How a potential on C2 polarizes the rest of cyclopropenethione

Cyclopropenethione, C₃H₂S, is the planar ring C(S)–CH–CH, numbered 1 to 3 in that order, with S4 on C1. The ring atoms lie on a circle in the yz plane, with z pointing from its centre to C1 and numbers increasing from +z towards +y, and outside bonds are radial. Its bonds, and their symmetric copies, are C1–C2 = 1.43, C2–C3 = 1.34, C1–S4 = 1.62 and C–H = 1.09 Å. Ĥ is the Coulomb Hamiltonian of 4 π electrons (32 more are frozen) in 4 orbitals: π₁² π₂² of Hartree–Fock (RHF) in cc-pVDZ, and the 2 virtual π combinations closest to the STO-3G space. Its rounded integrals define a finite-basis problem, not the continuum one. Energies are in Eh, with totals counted from E(RHF) = −512.207 Eh. The Fock levels are π₁ −0.538, π₂ −0.335 (71% on S4), π₃ 0.221 (50% each on C2 and C3) and π₄ 0.227 (61% on C1). Percentages are uncertified weights of orbitals on atoms and, below, of vectors in excitations i → a of the RHF determinant (only the largest are listed).

ψ is the lowest of 12 ¹A₁ states (in C₂v), with energy E₀. Let O_b be the number of π electrons on atom b, in Löwdin-orthogonalized projections of the valence STO-3G functions. Adding −εO_a to Ĥ, where a is C2, changes ⟨O_b⟩ by εR_b to first order. Bound R_b, first when b is S4. Bounds are rounded outwards. Widths are taken from the printed bounds; other table entries, intermediate steps and diagnostics use unrounded values.

As an exception, the self-response's ratio to the uncoupled one comes from the printed numbers. Its range is rounded outwards.

R_b = 2⟨f|K⁻¹|g⟩, where K = Ĥ − E₀, and f and g are the parts of O_aψ and O_bψ orthogonal to ψ. An untimed diagonalization, then verified, supplies ψ and the gap in K ⪰ Δ for each symmetry in which f has a part:
symmetry | states | lowest state | Δ | f consists of | ‖f‖ | ‖g‖ | ⟨f, g⟩
¹A₁ | 11 | 86% π₂ → π₄ | 0.319 | 69% π₁ → π₄ and 27% π₂ → π₄ | 0.2429 | 0.5544 | −0.038
¹B₂ | 8 | 72% π₂ → π₃ | 0.290 | 72% π₁ → π₃ and 26% π₂ → π₃ | 0.5464 | 0 | 0

For any x and y, with residuals r = f − Kx and s = g − Ky, J = ⟨f, y⟩ + ⟨x, s⟩ is off by ⟨r|K⁻¹|s⟩. As ‖2K⁻¹ − 1/Δ‖ ≤ 1/Δ, R_b lies in 2J + (⟨r, s⟩ ± ‖r‖‖s‖)/Δ, summed over symmetries (Barnsley–Robinson). With x = y = 0 this is (−0.03796 ± 0.2429×0.5544)/0.319 ≈ [−0.55, 0.31]. Taking x = f/ω, with f's mean excitation energy ω = 0.457 and 0.498, and y likewise, gives −0.3121 + (−0.0003487 ± 0.06676×0.1624)/0.319 ≈ [−0.348, −0.279]. Later rows make J stationary in larger spaces: the span of O_cψ over all atoms c, or excitations of the determinant. Widths are relative to the uncertified R_b = −0.319.
x and y | dimension | ms | 2J | centre shift | ± | R_b | relative width | R_a
x = y = 0 | 0 | 0.7 | 0 | −0.119 | 0.422 | [−0.55, 0.31] | 270% | [0.00, 2.43]
x ∝ f, y ∝ g | 2 | 0.8 | −0.3121 | −0.0011 | 0.034 | [−0.348, −0.279] | 22% | [1.45, 1.57]
span of all O_cψ | 3 | 1 | −0.3099 | −0.0122 | 0.0207 | [−0.343, −0.301] | 13% | [1.470, 1.564]
singles | 4 | 0.9 | −0.228 | −0.106 | 0.174 | [−0.51, −0.15] | 113% | [1.37, 1.85]
up to doubles | 14 | 0.8 | −0.3074 | −0.0216 | 0.0266 | [−0.356, −0.302] | 17% | [1.48, 1.66]
up to triples | 18 | 0.8 | −0.3164 | −0.0071 | 0.0071 | [−0.331, −0.316] | 4.7% | [1.5239, 1.5273]

Pooling the symmetries, with one gap and total norms, would make the doubles' interval 5.3 times as wide.

For all atoms, beside the uncertified sum over uncoupled RHF orbitals:
b | bonds from C2 | ⟨f, g⟩ | uncoupled | x ∝ f, y ∝ g | span of all O_cψ | up to triples | first of all the trial spaces to fix the sign
C2 | 0 | 0.3576 | 1.403 | [1.45, 1.57] | [1.470, 1.564] | [1.5239, 1.5273] | x ∝ f, y ∝ g
C1 | 1 | −0.0801 | −0.233 | [−0.276, −0.219] | [−0.251, −0.216] | [−0.2337, −0.2259] | x ∝ f, y ∝ g
C3 | 1 | −0.2395 | −0.999 | [−1.03, −0.91] | [−1.009, −0.914] | [−0.9740, −0.9706] | x ∝ f, y ∝ g
S4 | 2 | −0.0380 | −0.172 | [−0.348, −0.279] | [−0.343, −0.301] | [−0.331, −0.316] | x ∝ f, y ∝ g

Alternation of the sign with the number of bonds provably fails at S4. By the best bounds on R_a, the self-response is 1.08 to 1.09 times the uncoupled one.